Raising a lower bound a few operators at a time: 4 electrons in 4 orbitals of Co(CO)H

Co(CO)H, bent to 120°. It lies in the xy plane. Bond lengths in Å: Co–H 1.55. We keep 4 electrons in 4 atom-centred combinations of ROHF/def2-SVP orbitals of the triplet, and freeze the other 38. They are 1 = s(Co), 2 = s(H), 3 = dz²(Co), 4 = dx²−y²(Co).

Let a_p and b_p remove an up and a down electron from orbital p, and E_pq = a_p†a_q + b_p†b_q. Then H = Σ h_pq E_pq + ½ Σ (pq|rs) (E_pq E_rs − δ_qr E_ps) is defined by these rounded integrals, with h_pq = h_qp and (pq|rs) = (qp|rs) = (rs|pq). Any others are set to zero. That can drop small repulsion integrals, apart from their mean field, which we add to h. With that and the rounding, this H is only a model of the active space. Energies are in millihartree.
h11 = −1119, h22 = −1469, h33 = −1982, h44 = −1989, h12 = −186, h13 = 90, h14 = −124, h24 = −26, h34 = 3
(11|11) = 287, (11|22) = 270, (11|33) = 380, (11|44) = 380, (22|22) = 609, (22|33) = 318, (22|44) = 333, (33|33) = 913, (33|44) = 829, (44|44) = 904
(12|12) = 14, (13|13) = 18, (14|14) = 16, (23|23) = 2, (24|24) = 5, (34|34) = 39
(11|12) = 3, (11|13) = −16, (11|14) = 11, (11|23) = 3, (11|24) = −2, (22|12) = 16, (22|13) = −14, (22|14) = 4, (22|23) = −3, (22|24) = 24, (33|12) = 3, (33|13) = −79, (33|14) = 48, (33|23) = 21, (33|24) = −7, (44|12) = 5, (44|13) = −73, (44|14) = 59, (44|23) = 16, (44|24) = −5
(12|14) = −3, (13|14) = −6, (13|23) = −3, (14|23) = 2, (14|34) = −7, (23|34) = −2

E₀ is the lowest energy of this finite-basis H for N↑ = 3 up and N↓ = 1 down electrons. Write u_p = a_p†a_p and d_p = b_p†b_p for the occupations. ⟨H⟩ is linear in the moments, the expectation values of normal-ordered products, which make up the reduced density matrices (RDMs). As H is real, we can take the state to be real, so that a product and its adjoint have the same moment. Minimizing ⟨H⟩ over all values of the moments that meet a chosen set of necessary conditions is a semidefinite program, and gives a lower bound (the variational 2-RDM method, or bootstrap).

The N-representability conditions that we impose are:
- Sum rules: ⟨(N↑ − 3)X⟩ = ⟨(N↓ − 1)X⟩ = 0, where X is 1, a_p†a_q or b_p†b_q.
- Products of occupations have the moments of some probability distribution over determinants. Any other moment has the box bounds ±0.5.
- The square O†O has ⟨O†O⟩ ≥ 0 for every real combination O of the operators in a chosen basis, so that their moment matrix ⟨A†B⟩ is positive semidefinite. It has a block for each way of changing N↑ and N↓: a†a (with b†b and 1), a†b, b†a, aa, ba, bb, a†a†, a†b†, b†b†, a, b, a† and b†. Complete blocks give the P (pair), Q (hole pair) and G (particle–hole) conditions.

This H is small enough to diagonalize, so we do that first. To make a trial state, we take the main kets of the exact lowest state, and optimize and round their amplitudes. This trial state, which we don't normalize, gives an upper bound. In its kets, pq creates the singlet pair a_p†b_q† + a_q†b_p†, pp creates a_p†b_p†, and a lone p creates a_p†.
ψ = 500|22 3 4⟩ + 324|12 3 4⟩ + 131|11 3 4⟩ − 79|22 1 3⟩ + 48|11 2 3⟩ + 30|44 2 3⟩ + 21|44 1 3⟩ + 19|22 1 4⟩ − 14|11 2 4⟩ − 13|44 1 2⟩ − 12|33 2 4⟩ + 10|13 2 4⟩
Its energy is U ≈ −4426.939, and its correlation energy, counted from the determinant of its most occupied natural orbitals, is 5.3. The orbitals hold 0.52, 1.50, 1.00 and 0.99 electrons, each rounded separately. By the gap we mean U minus the lower bound, and by a gain or loss a rise or fall of the lower bound. We also solve with complete blocks beforehand, and use that bound and E₀ to judge our progress and decide when to stop.

We start with an empty basis. The bound is then −5744.

At each step we look for single operators or small groups that would rule out the current minimizer, and shortlist them, mainly by cheap estimates that use ψ. We try each candidate by solving again, and keep the one that raises the bound most per operator. Those that we show or work through are picked afterwards: the winner, and a sample that favours large gains and violations. Choices are made before rounding, and ties or very near ties are broken arbitrarily. Gains, losses and computed bounds follow from the rounded gaps, so a very small gain or loss shows as zero. Moments, matrix entries, weights and other diagnostics are each rounded from unrounded values, so they can disagree in the last digits, or show as zero when small. Numbers are computed in floating point unless they are called proved. Proved bounds are rounded outwards, and the windows between them come from the printed numbers, as do percentages. By the minimizer we mean the optimal moments, taken near their analytic centre if they aren't unique.

The dual solution is a certificate: it writes ⟨H⟩ as the bound plus nonnegative terms, such as weighted squares. A term's slack is its value in ψ, so the slacks add up to the gap and show where the bound, or ψ, falls short. In a tight certificate, an operator's square can therefore have a large weight only if the operator nearly annihilates ψ. A certificate's split into squares isn't unique, so squares that we quote in different places can come from different splits.

Step 1. The gap is 1317. We try 24 candidates, and show 4.
Terms with most slack, taking at most one from each block: 98(0.5 − ⟨u3b1†b3⟩) has 48; 86(0.5 − ⟨u4b1†b3⟩) has 42; 81(0.5 − ⟨d3a1†a3⟩) has 40.
The off-diagonal moments that lower the minimizer's energy most, relative to ψ, are ⟨d3a1†a3⟩ = 0.5 (0.00 in ψ; coefficient −158 in ⟨H⟩, counting every term with this moment), ⟨u3b1†b3⟩ = 0.5 (0.01 in ψ; coefficient −158 in ⟨H⟩), ⟨d4a1†a3⟩ = 0.5 (0.00 in ψ; coefficient −146 in ⟨H⟩) and ⟨u4b1†b3⟩ = 0.5 (0.01 in ψ; coefficient −146 in ⟨H⟩).
Gains from some candidates: b2†a1, b2†a2 and b2†a3 → 108; b2†a1, b2†a2 and b2†a4 → 99; b3a1 and b3a3 → 63; a3†b4† and a4†b3† → 39.
A larger group can help where its members can't. So when progress is slow, we may also add many of a block's operators at once, and repeatedly drop those that the certificate needs least. Of the groups along the way that are small enough for one step (never over 14) and keep over 15% of the gain that the pruning starts with, we take the one that gains most per operator. Blocks that are hardly violated or lack fewer than four operators are left out. A dash means that the operators added gain too little to be worth pruning, or that pruning left no such group.
block | lowest eigenvalue if complete | missing operators | gain from all | group left by pruning | its gain | per operator
a†a | −6.4 | 33 | 1314 | 1, u1, a1†a2, a1†a4, u2, a2†a4, a3†a1, d1, b1†b2, b1†b3, b2†b1, d2, b4†b2 | 783 | 60
a†b | −2.5 | 16 | 1073 | a1†b1, a1†b2, a1†b3, a1†b4, a2†b1, a2†b2, a2†b3, a2†b4, a3†b1, a3†b2, a4†b1, a4†b2 | 679 | 57
b†a | −2.8 | 16 | 472 | b2†a1, b2†a2, b2†a3, b2†a4 | 173 | 43
aa | −1.4 | 6 | 169 | a2a1, a3a1, a4a1, a3a2, a4a2, a4a3 | 169 | 28
ba | −3.0 | 16 | 1003 | b1a1, b2a1, b3a1, b4a1, b1a2, b2a2, b3a2, b4a2, b1a3, b2a3, b4a3, b1a4, b2a4, b3a4 | 703 | 50
bb | −1.6 | 6 | 126 | b2b1, b3b2, b4b2 | 102 | 34
a†a† | −0.94 | 6 | 70 | – | – | –
a†b† | −2.9 | 16 | 901 | a1†b1†, a1†b2†, a1†b3†, a1†b4†, a2†b1†, a2†b2†, a2†b3†, a2†b4†, a3†b1†, a3†b2†, a3†b3†, a3†b4†, a4†b3†, a4†b4† | 669 | 48
b†b† | −2.0 | 6 | 198 | b1†b2†, b1†b3†, b1†b4†, b2†b3†, b2†b4†, b3†b4† | 198 | 33
a | −0.26 | 4 | 45 | – | – | –
b | −0.50 | 4 | 76 | – | – | –
a† | −1.0 | 4 | 78 | – | – | –
b† | −0.42 | 4 | 54 | – | – | –
We keep the constant, u1, a1†a2, a1†a4, u2, a2†a4, a3†a1, d1, b1†b2, b1†b3, b2†b1, d2 and b4†b2.

Step 2. The gap is 534. We try 26 candidates, and show 11.
(a) The minimizer has ⟨a3†b4†b3a4⟩ = −0.5 (0.00 in ψ; coefficient 78 in ⟨H⟩), ⟨d3⟩ = 0.01, ⟨d4⟩ = 0, ⟨u3d3⟩ = 0.01 and ⟨u4d4⟩ = 0. For O = a3†b3 − a4†b4,
⟨O†O⟩ = [⟨d3⟩ − ⟨u3d3⟩] + [⟨d4⟩ − ⟨u4d4⟩] + 2⟨a3†b4†b3a4⟩ = 0.00 + 0.00 − 1.00 = −1.00, against less than 0.01 in ψ.
Adding a3†b3 and a4†b4 would constrain ⟨a3†b4†b3a4⟩, whose box-bound term has slack 39. They gain 39.
(b) The minimizer has ⟨d4a1†a3⟩ = −0.49 (0.00 in ψ; coefficient −146 in ⟨H⟩), ⟨u1⟩ = 0.28 and ⟨u1u3⟩ = 0.27. For O = a3†a1 + d4,
⟨O†O⟩ = [⟨u1⟩ − ⟨u1u3⟩] + ⟨d4⟩ + 2⟨d4a1†a3⟩ = 0.01 + 0.00 − 0.98 = −0.97, against 0.01 in ψ.
Adding d4 would constrain ⟨d4a1†a4⟩, whose box-bound term has slack 11. It gains 35.
(c) The minimizer has ⟨a1†b1†b4a3⟩ = 0.5 (0.00 in ψ; coefficient −12 in ⟨H⟩) and ⟨d1d4⟩ = 0. For O = a3†a1 − b1†b4,
⟨O†O⟩ = [⟨u1⟩ − ⟨u1u3⟩] + [⟨d4⟩ − ⟨d1d4⟩] − 2⟨a1†b1†b4a3⟩ = 0.01 + 0.00 − 1.00 = −0.99, against less than 0.01 in ψ.
Adding b1†b4 would constrain ⟨u2b1†b4⟩, ⟨u1b1†b4⟩, ⟨a1†b4†b1a4⟩, ⟨d2b1†b4⟩ and 4 more, whose box-bound terms have slack 36 + 30 + 16 + 15 + 15 = 112. It gains 139.
Gains from other candidates: a2†a3 → 41; a3†a4 → 32; a4†a1 → 30; b1†b4 and b2†b3 → 181; b2†b3 → 39; b4†b1 → 115; b4†b3 → 50; b4a3 and b3a4 → 38.
We keep b1†b4, which moves an electron from dx²−y²(Co) to s(Co). The new certificate has b1†b4 in the square of b1†b4 − 0.33 u2 + 0.1 a1†a4 + 0.58 + …, with weight 165, and its cross terms with b1†b4 supply all of the coefficient 32 of ⟨a1†b4†b1a4⟩ in ⟨H⟩.

In tables, O combines the new operators, and perhaps some already in the basis, so that its square has a negative average at the minimizer.

Step 3. The gap is 395. We try 26 candidates, and show 10.
Terms with most slack: 78(0.5 + ⟨a3†b4†b3a4⟩) has 39; 78(0.5 + ⟨a3†b3†b4a4⟩) has 39; 36(0.5 + ⟨d3a2†a3⟩) has 18.
Off the diagonal, the energy is lowered most by ⟨d3a1†a3⟩ = 0.5 (0.00 in ψ; coefficient −158 in ⟨H⟩), ⟨u3b1†b3⟩ = 0.5 (0.01 in ψ; coefficient −158 in ⟨H⟩) and ⟨u4b1†b4⟩ = −0.48 (0.03 in ψ; coefficient 118 in ⟨H⟩).
The minimizer has ⟨a3†b4†b3a4⟩ = −0.5 (0.00 in ψ; coefficient 78 in ⟨H⟩), ⟨d3⟩ = 0.02, ⟨d4⟩ = 0.00, ⟨u3d3⟩ = 0.01 and ⟨u4d4⟩ = 0.00. For O = a3†b3 − a4†b4,
⟨O†O⟩ = [⟨d3⟩ − ⟨u3d3⟩] + [⟨d4⟩ − ⟨u4d4⟩] + 2⟨a3†b4†b3a4⟩ = 0.01 + 0.00 − 1.00 = −0.99, against less than 0.01 in ψ.
Adding a3†b3 and a4†b4 would constrain ⟨a3†b4†b3a4⟩, whose box-bound term has slack 39. They gain 38.
Other candidates:
add | O | ⟨O†O⟩ | in ψ | gain
a3†a2 | a3†a2 + b1†b4 | −1.0 | <0.01 | 63
a3†a2, a4†a1, b2†b3 | a3†a2 + a4†a1 + b1†b4 + b2†b3 | −6.0 | 0.03 | 156
a4†a2 | a4†a2 + 0.5 b4†b2 | −0.32 | 0.21 | 25
b2†b3 | b1†b4 + b2†b3 | −1.0 | <0.01 | 42
b3†b4 | b3†b4 − 0.7 d2 + 0.6 | −1.2 | 0.10 | 17
b4†b3 | b4†b3 + 0.8 d1 − 0.6 b1†b2 | −1.3 | 0.02 | 17
a3†b4, a4†b3 | a3†b4 − a4†b3 | −1.0 | <0.01 | 39
b4a3, b3a4 | b4a3 + b3a4 | −1.0 | <0.01 | 38
a3†b4†, a4†b3† | a3†b4† + a4†b3† | −1.0 | 0.02 | 38
We keep a3†a2, which moves an electron from s(H) to dz²(Co).

Step 4. The gap is 332. We try 25 candidates, and show 8.
(a) The minimizer has ⟨a3†b4†b3a4⟩ = −0.5 (0.00 in ψ; coefficient 78 in ⟨H⟩), ⟨u3d4⟩ = 0.00 and ⟨u4d3⟩ = 0.02. For O = b4a3 + b3a4,
⟨O†O⟩ = ⟨u3d4⟩ + ⟨u4d3⟩ + 2⟨a3†b4†b3a4⟩ = 0.00 + 0.02 − 1.00 = −0.98, against less than 0.01 in ψ.
Adding b4a3 and b3a4 would constrain ⟨a3†b4†b3a4⟩, whose box-bound term has slack 39. They gain 39.
(b) The minimizer has ⟨a1†b1†b4a4⟩ = −0.5 (0.00 in ψ; coefficient 32 in ⟨H⟩), ⟨u1⟩ = 0.34, ⟨d4⟩ = 0.00, ⟨u1u4⟩ = 0.34 and ⟨d1d4⟩ = 0. For O = a4†a1 + b1†b4,
⟨O†O⟩ = [⟨u1⟩ − ⟨u1u4⟩] + [⟨d4⟩ − ⟨d1d4⟩] + 2⟨a1†b1†b4a4⟩ = 0.00 + 0.00 − 1.00 = −1.00, against 0.03 in ψ.
Adding a4†a1 would constrain ⟨a1†b1†b4a4⟩, ⟨u1a3†a4⟩, ⟨a1†b1†b3a4⟩ and ⟨a1†a3†a4a2⟩, whose box-bound terms have slack 16 + 7 + 6 + 2 = 31. It gains 47.
Gains from other candidates: b2†b3 → 44; b3†b1 → 28; b3†b2 → 38; b3†b4 → 20; b4†b3 → 20; a3†b3 and a4†b4 → 39.
We keep a4†a1, which moves an electron from s(Co) to dx²−y²(Co). To see why a4†a1 and the constant go together, note that a4†a1|22 1 3⟩ = −|22 3 4⟩. These kets have amplitudes −79 and 500 in ψ, so they cancel in a4†a1 − 0.16. Its square averages to 0.0071 in ψ, against 0.018 for a4†a1 alone. The new certificate has a4†a1 in the square of a4†a1 + 0.2 u2 + 0.1 b1†b4 − 0.21 + …, with weight 163, and its cross terms with a4†a1 supply all of the coefficient 32 of ⟨a1†b1†b4a4⟩ in ⟨H⟩.

Step 5. The gap is 284.7. We try 24 candidates.
Terms with most slack: 78(0.5 + ⟨a3†b4†b3a4⟩) has 39; 78(0.5 + ⟨a3†b3†b4a4⟩) has 39; 36(0.5 + ⟨a1†b3†b1a3⟩) has 18.
Off the diagonal, the energy is lowered most by ⟨d3a1†a3⟩ = 0.5 (0.00 in ψ; coefficient −158 in ⟨H⟩), ⟨u3b1†b3⟩ = 0.5 (0.01 in ψ; coefficient −158 in ⟨H⟩), ⟨u4b1†b4⟩ = −0.49 (0.03 in ψ; coefficient 118 in ⟨H⟩) and ⟨d4a1†a4⟩ = −0.5 (0.00 in ψ; coefficient 118 in ⟨H⟩).
As a check, we then solve for each operator not yet in block a†a, with these gains: a1†a3 → 23.4; a2†a1 → 7.6; a2†a3 → 6.9; u3 → 18.6; a3†a4 → 8.4; a4†a2 → 7.4; a4†a3 → 8.5; u4 → 18.6; b2†b3 → 45.8; b2†b4 → 15.7; b3†b1 → 22.1; b3†b2 → 40.5; d3 → 29.2; b3†b4 → 26.5; b4†b1 → 13.0; b4†b3 → 27.0; d4 → 29.2.
The best of these is also the best of our candidates. We keep b2†b3, which moves an electron from dz²(Co) to s(H).

Step 6. The gap is 238.9. We try 23 candidates, and show 13.
(a) The minimizer has ⟨a3†b4†b1a4⟩ = 0.5 (0.00 in ψ; coefficient −14 in ⟨H⟩), ⟨u4⟩ = 0.99, ⟨d4⟩ = 0.00, ⟨u3u4⟩ = 0.98 and ⟨d1d4⟩ = 0. For O = a3†a4 − b1†b4,
⟨O†O⟩ = [⟨u4⟩ − ⟨u3u4⟩] + [⟨d4⟩ − ⟨d1d4⟩] − 2⟨a3†b4†b1a4⟩ = 0.01 + 0.00 − 1.00 = −0.99, against less than 0.01 in ψ.
Adding a3†a4 would constrain ⟨a3†b4†b1a4⟩, ⟨a3†b3†b2a4⟩ and ⟨u2a3†a4⟩, whose box-bound terms have slack 7 + 2 + 1 = 10. It gains 10.5.
(b) The minimizer has ⟨a3†b4†b3a4⟩ = −0.5 (0.00 in ψ; coefficient 78 in ⟨H⟩) and ⟨a3†b3†b4a4⟩ = −0.5 (0.00 in ψ; coefficient 78 in ⟨H⟩). For A = a4†a3, B = b3†b4, C = b4†b3 and D = u2,
⟨A†A⟩ = ⟨u3⟩ − ⟨u3u4⟩ = 0.01
⟨A†B⟩ = ⟨a3†b3†b4a4⟩ = −0.5, ⟨B†B⟩ = ⟨d4⟩ − ⟨d3d4⟩ = 0.00
⟨A†C⟩ = ⟨a3†b4†b3a4⟩ = −0.5, ⟨B†C⟩ = 0, ⟨C†C⟩ = ⟨d3⟩ − ⟨d3d4⟩ = 0.00
⟨A†D⟩ = ⟨u2a3†a4⟩ = −0.5, ⟨B†D⟩ = ⟨u2b3†b4⟩ = −0.37, ⟨C†D⟩ = ⟨u2b3†b4⟩ = −0.37, ⟨D†D⟩ = ⟨u2⟩ = 0.70
So O = A + 0.7B + 0.7C + 0.6D has ⟨O†O⟩ = −2.4, against 0.28 in ψ.
Adding a4†a3, b3†b4 and b4†b3 would constrain ⟨a3†b4†b3a4⟩, ⟨a3†b3†b4a4⟩, ⟨b3†b4⟩, ⟨a3†b1†b4a4⟩ and 6 more, whose box-bound terms have slack 39 + 39 + 9 + 7 + 21 = 115. They gain 117.8, and separately they gain 10.5, 24.7 and 27.3.
Gains from other candidates: a1†a3 → 25.5; a2†a1 → 7.9; b2†b4 → 23.9; d3 → 28.9; b3†b4 → 24.7; b4†b3 → 27.3; d4 → 28.9; a3†b3 and a4†b4 → 38.7; a3†b4 and a4†b3 → 39.0; b4a3 and b3a4 → 38.7; a3†b3† and a4†b4† → 38.5.
We keep a4†a3, b3†b4 and b4†b3. The new certificate has a4†a3 in the square of a4†a3 + 0.91 b3†b4 + 0.91 b4†b3 + 0.23 u1 + …, with weight 43, and its cross terms with a4†a3 supply all of the coefficient 78 of ⟨a3†b3†b4a4⟩ in ⟨H⟩.

Step 7. The gap is 121.1. We try 19 candidates, and show 14.
Terms with most slack: 36(0.5 + ⟨a1†b3†b1a3⟩) has 18; the square of d2 − 0.91 b2†b1 + 0.72 u2 − 0.92 + … with weight 91 has 13.
(a) The minimizer has ⟨a1†b3†b2a3⟩ = 0.5 (−0.01 in ψ; coefficient −6 in ⟨H⟩), ⟨a3†b3†b2a4⟩ = 0.5 (0.00 in ψ; coefficient −4 in ⟨H⟩), ⟨u1⟩ = 0.32, ⟨u3⟩ = 0.99, ⟨d2⟩ = 0.76, ⟨u1u3⟩ = 0.30, ⟨u3u4⟩ = 0.97 and ⟨d2d3⟩ = 0. For O = a3†a1 + a4†a3 − 0.8 b3†b2,
⟨O†O⟩ = [⟨u1⟩ − ⟨u1u3⟩] + [⟨u3⟩ − ⟨u3u4⟩] + 0.64[⟨d2⟩ − ⟨d2d3⟩] − 1.6⟨a1†b3†b2a3⟩ − 1.6⟨a3†b3†b2a4⟩ = 0.02 + 0.02 + 0.49 − 0.80 − 0.80 = −1.07, against 0.52 in ψ.
Adding b3†b2 would constrain ⟨a1†b3†b2a3⟩, ⟨a2†b3†b2a3⟩ and ⟨a3†b3†b2a4⟩, whose box-bound terms have slack 3 + 2 + 2 = 7. It gains 6.7.
(b) The minimizer has ⟨d3a1†a3⟩ = 0.5 (0.00 in ψ; coefficient −158 in ⟨H⟩) and ⟨d3⟩ = 0.02. For O = a3†a1 − d3,
⟨O†O⟩ = [⟨u1⟩ − ⟨u1u3⟩] + ⟨d3⟩ − 2⟨d3a1†a3⟩ = 0.02 + 0.02 − 1.00 = −0.96, against less than 0.01 in ψ.
Adding d3 would constrain ⟨d3a1†a3⟩, ⟨d3a2†a3⟩, ⟨d3a1†a2⟩ and ⟨d3a2†a4⟩, whose box-bound terms have slack 6 + 5 + 2 + 2 = 15. It gains 25.9.
Gains from other candidates: a1†a3 → 25.4; a2†a1 → 5.1; a2†a1, d3 and d4 → 31.1; a2†a3, d3 and d4 → 33.3; u3 → 24.7; a4†a2 → 5.9; u4 → 24.7; b3†b1 → 20.3; b4†b1 → 21.4; d4 → 25.9; a1†b1 and a3†b3 → 15.7; b3a1, b1a3 and b3a3 → 27.6.
We keep d3, which counts the down electrons in dz²(Co).

Step 8. The gap is 95.2. We try 17 candidates, and show 9.
Off the diagonal, the energy is lowered most by ⟨u3b1†b3⟩ = 0.5 (0.01 in ψ; coefficient −158 in ⟨H⟩), ⟨u4b1†b4⟩ = −0.49 (0.03 in ψ; coefficient 118 in ⟨H⟩), ⟨u3b2†b3⟩ = −0.5 (0.01 in ψ; coefficient 42 in ⟨H⟩) and ⟨a1†b3†b1a3⟩ = −0.5 (−0.01 in ψ; coefficient 36 in ⟨H⟩).
add | O | ⟨O†O⟩ | in ψ | gain
a1†a3 | b1†b3 − b1†b4 + 0.9 a1†a3 | −1.2 | 0.56 | 25.5
u3 | u3 − 0.9 b1†b4 + 0.9 b2†b3 − 0.6 | −1.6 | 0.15 | 25.1
u3, u4, b3†b1 | b2†b3 + 0.9 u3 − 0.9 u4 − 0.8 b3†b1 | −3.0 | 0.17 | 45.6
a3†a4 | a3†a4 − b1†b4 | −1.0 | <0.01 | 10.2
u4 | u4 + 0.9 b1†b4 − 0.9 b2†b3 − 0.6 | −1.6 | 0.18 | 25.1
b3†b1 | a3†a1 + 0.8 b3†b1 | −0.65 | 0.15 | 20.3
b4†b1 | b4†b1 − 0.8 a3†a1 − 0.8 a4†a3 | −1.4 | 0.24 | 21.5
a1†b1, a3†b3 | a3†b3 − 0.8 a1†b1 | −0.65 | 0.12 | 15.8
b3a1, b1a3 | b3a1 + 0.8 b1a3 | −0.65 | 0.15 | 15.8
We keep a1†a3, which moves an electron from dz²(Co) to s(Co).

Step 9. The gap is 69.7. We try 15 candidates, and show 8.
(a) The minimizer has ⟨u3b2†b3⟩ = −0.5 (0.01 in ψ; coefficient 42 in ⟨H⟩) and ⟨u3b1†b4⟩ = 0.5 (0.03 in ψ; coefficient 96 in ⟨H⟩). For A = u3, B = b1†b4, C = b2†b3 and D = 1,
⟨A†A⟩ = ⟨u3⟩ = 0.98
⟨A†B⟩ = ⟨u3b1†b4⟩ = 0.5, ⟨B†B⟩ = ⟨d4⟩ − ⟨d1d4⟩ = 0.00
⟨A†C⟩ = ⟨u3b2†b3⟩ = −0.5, ⟨B†C⟩ = −⟨b1†b3†b4b2⟩ = 0.00, ⟨C†C⟩ = ⟨d3⟩ − ⟨d2d3⟩ = 0.03
⟨A†D⟩ = ⟨u3⟩ = 0.98, ⟨B†D⟩ = ⟨b1†b4⟩ = 0.01, ⟨C†D⟩ = ⟨b2†b3⟩ = 0.00, ⟨D†D⟩ = 1
So O = A − 0.9B + 0.9C − 0.6D has ⟨O†O⟩ = −1.6, against 0.15 in ψ.
Adding u3 would constrain ⟨u3b1†b4⟩, ⟨u3b1†b3⟩, ⟨u3b2†b3⟩ and ⟨u3b1†b2⟩, whose box-bound terms have slack 10 + 6 + 5 + 0 = 21. It gains 25.5.
(b) The minimizer has ⟨u4b1†b4⟩ = −0.49 (0.03 in ψ; coefficient 118 in ⟨H⟩), ⟨u4⟩ = 0.98, ⟨d4⟩ = 0.00, ⟨d1d4⟩ = 0 and ⟨b1†b4⟩ = 0.01. For O = b1†b4 + 0.8 u4 − 0.5,
⟨O†O⟩ = [⟨d4⟩ − ⟨d1d4⟩] + 0.64⟨u4⟩ + 0.25 + 1.6⟨u4b1†b4⟩ − ⟨b1†b4⟩ − 0.8⟨u4⟩ = 0.00 + 0.63 + 0.25 − 0.78 − 0.01 − 0.78 = −0.69, against 0.11 in ψ.
Adding u4 would constrain ⟨u4b2†b4⟩, whose box-bound term has slack 2. It gains 25.5.
Gains from other candidates: u3, u4 and b2†b4 → 37.5; u3, u4 and b4†b1 → 41.1; b2†b4 → 12.5; b3†b2 → 4.0; a3†b1 and a3†b4 → 10.8; a3†b1† and a3†b4† → 10.3.
We keep u3, which counts the up electrons in dz²(Co). Note that u3|22 3 4⟩ = |22 3 4⟩. So this ket of ψ is annihilated by u3 − 1. Its square averages to 0.002 in ψ, against 1.0 for u3 alone. The new certificate has u3 in the square of u3 + 0.38 d3 − 0.35 a1†a2 − 0.69 + …, with weight 130.

Step 10. The gap is 44.2. We try 14 candidates, and show 11.
Terms with most slack: the square of d2 − 0.89 b2†b1 − 0.64 d1 − 0.83 + … with weight 106 has 13; 14(0.5 − ⟨a3†b4†b1a4⟩) has 7.
(a) The minimizer has ⟨a3†b4†b1a4⟩ = 0.5 (0.00 in ψ; coefficient −14 in ⟨H⟩), ⟨u3d4⟩ = 0.00 and ⟨u4d1⟩ = 0.21. For O = b4a3 − 0.8 b1a4,
⟨O†O⟩ = ⟨u3d4⟩ + 0.64⟨u4d1⟩ − 1.6⟨a3†b4†b1a4⟩ = 0.00 + 0.13 − 0.80 = −0.67, against 0.16 in ψ.
Adding b4a3 and b1a4 would constrain ⟨a3†b4†b1a4⟩, whose box-bound term has slack 7.0. They gain 6.6.
(b) The minimizer has ⟨a2†b4†b1a3⟩ = −0.5 (0.00 in ψ; coefficient 4 in ⟨H⟩), ⟨u2⟩ = 0.72, ⟨u3⟩ = 0.99, ⟨d1⟩ = 0.21, ⟨u2u3⟩ = 0.71, ⟨u3u4⟩ = 0.97 and ⟨d1d4⟩ = 0. For O = b4†b1 + 0.8 a3†a2 − 0.8 a4†a3,
⟨O†O⟩ = [⟨d1⟩ − ⟨d1d4⟩] + 0.64[⟨u2⟩ − ⟨u2u3⟩] + 0.64[⟨u3⟩ − ⟨u3u4⟩] + 1.6⟨a2†b4†b1a3⟩ − 1.6⟨a3†b4†b1a4⟩ = 0.21 + 0.01 + 0.01 − 0.80 − 0.80 = −1.37, against 0.25 in ψ.
Adding b4†b1 would constrain ⟨a3†b4†b1a4⟩, ⟨a1†b1†b4a2⟩ and ⟨a2†b4†b1a3⟩, whose box-bound terms have slack 7.0 + 3.0 + 2.0 = 12.0. It gains 15.6.
(c) The minimizer has ⟨a2†b3†b1a3⟩ = 0.5 (0.00 in ψ; coefficient −6 in ⟨H⟩) and ⟨d1d3⟩ = 0. For O = a3†a2 − 0.8 b3†b1,
⟨O†O⟩ = [⟨u2⟩ − ⟨u2u3⟩] + 0.64[⟨d1⟩ − ⟨d1d3⟩] − 1.6⟨a2†b3†b1a3⟩ = 0.01 + 0.13 − 0.80 = −0.66, against 0.15 in ψ.
Adding b3†b1 would constrain ⟨a2†b3†b1a3⟩, whose box-bound term has slack 3.0. It gains 4.4.
Gains from other candidates: a2†a1 → 5.4; a2†a3 → 6.6; a3†a4 → 9.3; a4†a2 → 5.3; a1†b4 and a2†b1 → 3.0; a3†b1 and a4†b4 → 7.0; b1a1, b4a2 and b2a4 → 7.4; a3†b4† and a4†b1† → 6.9.
We keep b4†b1, which moves an electron from s(Co) to dx²−y²(Co). The operator b4†b1 − 0.6 b4†b2 takes an electron from the antibonding combination of s(Co) and s(H), φ1 − 0.6φ2 (where φ_p is orbital p), which holds only 0.006 down electrons. So its square averages to only 0.0088 in ψ, against 0.25 for b4†b1 alone. The new certificate has b4†b1 in the square of b4†b1 − 0.81 u2 − 0.63 b4†b2 + 0.68 + …, with weight 35.

Step 11. The gap is 28.63. We try 13 candidates, and show 8.
Terms with most slack: the square of d2 − 0.78 b2†b1 − 0.44 d1 − 0.63 + … with weight 106 has 7; 10(0.5 + ⟨a2†b4†b2a4⟩) has 5; 6.0(0.5 − ⟨a2†b3†b1a3⟩) has 3.0.
(a) The minimizer has ⟨a2†b3†b1a3⟩ = 0.5 (0.00 in ψ; coefficient −6 in ⟨H⟩), ⟨d1⟩ = 0.23, ⟨d3⟩ = 0.02, ⟨u2d1⟩ = 0.23 and ⟨u3d3⟩ = 0.01. For O = a2†b1 + a3†b3,
⟨O†O⟩ = [⟨d1⟩ − ⟨u2d1⟩] + [⟨d3⟩ − ⟨u3d3⟩] − 2⟨a2†b3†b1a3⟩ = 0.00 + 0.01 − 1.00 = −0.99, against 0.03 in ψ.
Adding a2†b1 and a3†b3 would constrain ⟨a2†b3†b1a3⟩, whose box-bound term has slack 3.0. They gain 3.00.
(b) The minimizer has ⟨a3†b3†b2a4⟩ = 0.5 (0.00 in ψ; coefficient −4 in ⟨H⟩), ⟨u4⟩ = 0.98, ⟨u3u4⟩ = 0.97 and ⟨d2d3⟩ = 0. For O = a3†a4 − b2†b3,
⟨O†O⟩ = [⟨u4⟩ − ⟨u3u4⟩] + [⟨d3⟩ − ⟨d2d3⟩] − 2⟨a3†b3†b2a4⟩ = 0.01 + 0.02 − 1.00 = −0.97, against less than 0.01 in ψ.
Adding a3†a4 would constrain ⟨a3†b3†b2a4⟩, whose box-bound term has slack 2.0. It gains 2.35.
(c) The minimizer has ⟨a2†b4†b2a4⟩ = −0.5 (0.00 in ψ; coefficient 10 in ⟨H⟩), ⟨d4⟩ = 0.01, ⟨u2u4⟩ = 0.70 and ⟨d2d4⟩ = 0. For O = b2†b4 + 0.8 a2†a4,
⟨O†O⟩ = [⟨d4⟩ − ⟨d2d4⟩] + 0.64[⟨u4⟩ − ⟨u2u4⟩] + 1.6⟨a2†b4†b2a4⟩ = 0.01 + 0.18 − 0.80 = −0.61, against 0.17 in ψ.
Adding b2†b4 would constrain ⟨a2†b4†b2a4⟩, whose box-bound term has slack 5.0. It gains 8.74.
Gains from other candidates: a2†a3 → 4.82; a4†a2 → 6.19; b3†b1 → 5.67; b3†b2 → 3.92; b3a2 and b1a3 → 2.57.
We keep b2†b4, which moves an electron from dx²−y²(Co) to s(H). Note that b2†b4|44 2 3⟩ = b2†b1|12 3 4⟩. These kets have amplitudes 30 and 324 in ψ, so they cancel in b2†b4 − 0.093 b2†b1. Its square averages to 0.00049 in ψ, against 0.0031 for b2†b4 alone. The new certificate has b2†b4 in the square of b2†b4 − 0.41 b1†b3 − 0.2 b2†b1 − 0.19 u1 + …, with weight 84.

Step 12. The gap is 19.89. We try 13 candidates, and show 9.
(a) The minimizer has ⟨a2†b3†b1a3⟩ = 0.5 (0.00 in ψ; coefficient −6 in ⟨H⟩), ⟨u3⟩ = 0.99, ⟨d3⟩ = 0.01, ⟨u2u3⟩ = 0.71 and ⟨d1d3⟩ = 0. For O = b1†b3 − 0.8 a2†a3,
⟨O†O⟩ = [⟨d3⟩ − ⟨d1d3⟩] + 0.64[⟨u3⟩ − ⟨u2u3⟩] − 1.6⟨a2†b3†b1a3⟩ = 0.01 + 0.18 − 0.80 = −0.61, against 0.16 in ψ.
Adding a2†a3 gains 4.92.
(b) The minimizer has ⟨u2d3⟩ = 0.01 and ⟨u3d1⟩ = 0.25. For O = b3a2 − 0.8 b1a3,
⟨O†O⟩ = ⟨u2d3⟩ + 0.64⟨u3d1⟩ − 1.6⟨a2†b3†b1a3⟩ = 0.01 + 0.16 − 0.80 = −0.63, against 0.15 in ψ.
Adding b3a2 and b1a3 gains 2.65.
Gains from other candidates: a2†a1 → 6.70; a3†a4 → 2.22; b3†b1 → 4.44; b3†b2 → 4.02; a2†b1 and a3†b3 → 3.00; a2†b3† and a3†b1† → 2.70; a3†b3† and a4†b2† → 1.99.
We keep a2†a1, which moves an electron from s(Co) to s(H). The operator a2†a1 − 0.6 u2 takes an electron from the antibonding combination of s(Co) and s(H), φ1 − 0.6φ2, which holds only 0.03 up electrons. So its square averages to only 0.015 in ψ, against 0.25 for a2†a1 alone. The new certificate has a2†a1 in the square of u2 − 0.79 a2†a1 + 0.37 a2†a4 − 0.87 + …, with weight 118, and its cross terms with a2†a1 supply −69 of the coefficient −248 of ⟨a1†a4⟩ in ⟨H⟩.

Step 13. The gap is 13.19. We try 12 candidates, and show 9.
Terms with most slack: 6.0(0.5 − ⟨a2†b3†b1a3⟩) has 3.0; the square of u2 + 0.7 d2 + 0.4 a1†a2 − 0.94 + … with weight 231 has 2.6.
(a) The minimizer has ⟨a2†b3†b1a3⟩ = 0.5 (0.00 in ψ; coefficient −6 in ⟨H⟩) and ⟨a2†b3†b2a3⟩ = −0.5 (0.01 in ψ; coefficient 4 in ⟨H⟩). For A = a3†a2, B = b3†b1 and C = b3†b2,
⟨A†A⟩ = ⟨u2⟩ − ⟨u2u3⟩ = 0.01
⟨A†B⟩ = ⟨a2†b3†b1a3⟩ = 0.5, ⟨B†B⟩ = ⟨d1⟩ − ⟨d1d3⟩ = 0.25
⟨A†C⟩ = ⟨a2†b3†b2a3⟩ = −0.5, ⟨B†C⟩ = ⟨b1†b2⟩ − ⟨d3b1†b2⟩ = 0.41, ⟨C†C⟩ = ⟨d2⟩ − ⟨d2d3⟩ = 0.73
So O = A − 0.8B + 0.6C has ⟨O†O⟩ = −1.4, against 0.03 in ψ.
Adding b3†b1 and b3†b2 would constrain ⟨a2†b3†b1a3⟩, ⟨a2†b3†b2a3⟩ and ⟨a3†b3†b2a4⟩, whose box-bound terms have slack 3.0 + 2.0 + 2.0 = 7.0. They gain 9.18, and separately they gain 4.38 and 4.20.
(b) The minimizer has ⟨a2†b3†b1a3⟩ = 0.5 (0.00 in ψ; coefficient −6 in ⟨H⟩), ⟨u3⟩ = 0.99, ⟨d3⟩ = 0.01, ⟨u2u3⟩ = 0.74 and ⟨d1d3⟩ = 0. For O = b1†b3 − 0.8 a2†a3,
⟨O†O⟩ = [⟨d3⟩ − ⟨d1d3⟩] + 0.64[⟨u3⟩ − ⟨u2u3⟩] − 1.6⟨a2†b3†b1a3⟩ = 0.01 + 0.16 − 0.80 = −0.63, against 0.16 in ψ.
Adding a2†a3 would constrain ⟨a2†b3†b1a3⟩ and ⟨a2†b3†b2a3⟩, whose box-bound terms have slack 3.0 + 2.0 = 5.0. It gains 4.98.
(c) The minimizer has ⟨a3†b3†b2a4⟩ = 0.5 (0.00 in ψ; coefficient −4 in ⟨H⟩), ⟨u4⟩ = 0.98, ⟨d2⟩ = 0.73, ⟨u3d3⟩ = 0.01 and ⟨u4d2⟩ = 0.72. For O = a3†b3† − a4†b2†,
⟨O†O⟩ = [1 − ⟨u3⟩ − ⟨d3⟩ + ⟨u3d3⟩] + [1 − ⟨u4⟩ − ⟨d2⟩ + ⟨u4d2⟩] − 2⟨a3†b3†b2a4⟩ = 0.01 + 0.01 − 1.00 = −0.98, against 0.01 in ψ.
Adding a3†b3† and a4†b2† would constrain ⟨a3†b3†b2a4⟩, whose box-bound term has slack 2.0. They gain 1.98.
Gains from other candidates: a3†a4 → 2.37; b3†b1 → 4.38; b3†b2 → 4.20; a2†b1 and a3†b3 → 2.94; a3†b2 and a4†b3 → 1.98; b3a2 and b1a3 → 2.67.
We keep a2†a3, which moves an electron from dz²(Co) to s(H). The operator a2†a3 + 0.6 a1†a3 puts an electron into the bonding combination of s(H) and s(Co), φ2 + 0.6φ1, which already holds 0.99 up electrons. So its square averages to only 0.0082 in ψ, against 0.25 for a2†a3 alone.

Step 14. The gap is 8.21. We try 13 candidates.
Terms with most slack: the square of u2 + 0.62 d2 + 0.36 a1†a2 − 1.09 + … with weight 269 has 2.5; 4.0(0.5 − ⟨a3†b3†b2a4⟩) has 2.0.
Off the diagonal, the energy is lowered most by ⟨a1†b3†b1a3⟩ = −0.07 (−0.01 in ψ; coefficient 36 in ⟨H⟩), ⟨u3b1†b3⟩ = 0.021 (0.008 in ψ; coefficient −158 in ⟨H⟩) and ⟨a3†b3†b2a4⟩ = 0.5 (0.00 in ψ; coefficient −4 in ⟨H⟩).
As a check, we then solve for each operator not yet in block a†a, with these gains: a3†a4 → 2.31; a4†a2 → 1.25; u4 → 0.00; b3†b1 → 1.59; b3†b2 → 2.20; d4 → 0.00.
The best of these is also the best of our candidates. We keep a3†a4, which moves an electron from dx²−y²(Co) to dz²(Co).

If a square averages to −v at the minimizer, forcing it up to zero should raise the bound by about kv²/2, where k is its stiffness. A new operator often gains more than that, since it allows other squares too. One extra solve gives the stiffness of every square: 1/k = gᵀ(∇²Φ)⁻¹g, where g is the gradient of that average with respect to the independent moments, and Φ = −μ Σ log det is the interior-point solver's barrier, summed over the blocks and scalar inequalities, at the central path's point with μ = gap/200. These estimates can be a poor guide, so we leave them out at steps where box bounds account for much of the gap, and out of a step's table, or its set of worked examples, if that has an estimate far above the gap.

Step 15. The gap is 5.90. We try 13 candidates, and show 9.
Terms with most slack: the square of u2 + 0.64 d2 + 0.36 a1†a2 − 1.12 + … with weight 259 has 2.4.
Off the diagonal, the energy is lowered most by ⟨a1†b3†b1a3⟩ = −0.07 (−0.01 in ψ; coefficient 36 in ⟨H⟩), ⟨u3b1†b3⟩ = 0.021 (0.008 in ψ; coefficient −158 in ⟨H⟩) and ⟨u4a1†a3⟩ = 0.044 (0.029 in ψ; coefficient −132 in ⟨H⟩).
add | lowest eigenvector of the enlarged matrix | eigenvalue −v | eigenvector's square in ψ | k | kv²/2 | gain
a4†a2 | 0.7 a4†a2 + 0.5 b2†b4 + 0.3 b1†b4 − 0.3 b2†b1 + … | −0.11 | <0.001 | 72 | 0.44 | 1.08
b3†b1 | 0.7 a3†a1 − 0.4 a3†a2 + 0.3 b3†b1 − 0.3 b3†b4 + … | −0.029 | 0.016 | 110 | 0.05 | 1.62
b3†b2 | 0.5 a2†a1 − 0.5 b3†b4 + 0.4 a4†a1 + 0.1 b3†b2 + … | −0.0062 | 0.0044 | 780 | 0.01 | 0.19
a2†b1, a2†b2 | 0.9 a2†b1 − 0.3 a2†b2 | −0.013 | 0.0006 | 23000 | 1.9 | 2.16
a2†b4, a4†b1, a4†b2 | 0.7 a2†b4 − 0.6 a4†b2 − 0.3 a4†b1 | −0.10 | 0.005 | 100 | 0.50 | 0.35
a2†b4, a4†b2 | 0.7 a2†b4 − 0.7 a4†b2 | −0.085 | 0.0031 | 130 | 0.47 | 0.33
b1a1, b2a1 | 0.9 b1a1 − 0.3 b2a1 | −0.014 | 0.0010 | 21000 | 2.1 | 1.55
a1†b2†, a2†b2† | 0.9 a2†b2† + 0.3 a1†b2† | −0.015 | 0.0008 | 20000 | 2.3 | 2.35
a2†b1†, a2†b2† | 0.9 a2†b2† + 0.3 a2†b1† | −0.013 | 0.0015 | 21000 | 1.8 | 1.73
We keep b3†b1, which moves an electron from s(Co) to dz²(Co).

Steps 16 and 17, showing only what we keep:
step | gap | add | O | ⟨O†O⟩ | in ψ | gain
16 | 4.28 | a1†b2†, a2†b2† | a2†b2† + 0.4 a1†b2† | −0.015 | 0.0003 | 2.23
17 | 2.049 | a4†a2 | a4†a2 − 0.9 b2†b1 + 0.6 d2 | −0.16 | 0.005 | 1.251

With 32 operators added, the bound is −4427.737 and the gap is 0.798. We stop here to keep the program small.

To judge what completing one block would gain, we can add up kv²/2 over the negative eigenvectors that it would have at the last minimizer:
block | lowest eigenvalue | Σ kv²/2 | gain
a†a | −0.032 | 0.47 | 0.570
a†b | −0.033 | 0.79 | 0.787
b†a | −0.0041 | 0.091 | 0.091
aa | 0.0027 | 0 | 0.000
ba | −0.032 | 0.68 | 0.661
bb | −0.0011 | 0.080 | 0.142
a†a† | −0.00088 | 0.052 | 0.060
a†b† | −0.0061 | 0.23 | 0.359
b†b† | 0.0022 | 0 | 0.000
Completing every block, which gives all of P, Q and G, would leave a gap of 0.011. Adding the T1 and T2 conditions as well, ⟨O†O + OO†⟩ ≥ 0 for every cubic O, would leave 0.011.

To see which of the first 16 choices still matter, we take each out of the final basis in turn:
operators | gain when added | loss if removed now
1, u1, a1†a2, a1†a4, u2, a2†a4, a3†a1, d1, b1†b2, b1†b3, b2†b1, d2, b4†b2 | 783 | 659
b1†b4 | 139 | 1.656
a3†a2 | 63 | 2.54
a4†a1 | 47 | 6.57
b2†b3 | 45.8 | 54.7
a4†a3, b3†b4, b4†b3 | 117.8 | 98.3
d3 | 25.9 | 26.05
a1†a3 | 25.5 | 3.04
u3 | 25.5 | 23.68
b4†b1 | 15.6 | 0.577
b2†b4 | 8.74 | 2.96
a2†a1 | 6.70 | 9.14
a2†a3 | 4.98 | 2.052
a3†a4 | 2.31 | 2.134
b3†b1 | 1.62 | 1.408
a1†b2†, a2†b2† | 2.23 | 2.42

The sum-of-squares certificate for the conditions that we chose, rounded to rational numbers and verified in exact arithmetic, proves E₀ ≥ −4427.738. These are some of its main squares:
weight | operator | slack
368 | d2 + 0.75 u2 + 0.56 u1 − 1.42 + … | 0.04
294 | a2†b2† + 0.42 a1†b2† | 0.06
195 | d1 + 0.67 b2†b1 + 0.63 u1 − 1.19 + … | 0.06
147 | b2†b4 + 0.18 b2†b3 − 0.16 b1†b4 − 0.13 b1†b3 + … | 0.05
125 | a2†a1 − 0.67 u2 + 0.38 u1 + 0.3 + … | 0.06
69 | b1†b3 + 0.74 u2 − 0.6 b2†b3 − 0.98 + … | 0.26
Note that d2|22 3 4⟩ = |22 3 4⟩. So this ket of ψ is annihilated by d2 − 1. Its square averages to 0.25 in ψ, against 0.75 for d2 alone.

With the trial state, we have proved −4427.738 ≤ E₀ ≤ −4426.938, a window of 0.800, or 15% of ψ's correlation energy. Our earlier diagonalization gave E₀ ≈ −4426.950, so the lower bound is off by 0.788 and the upper by 0.012.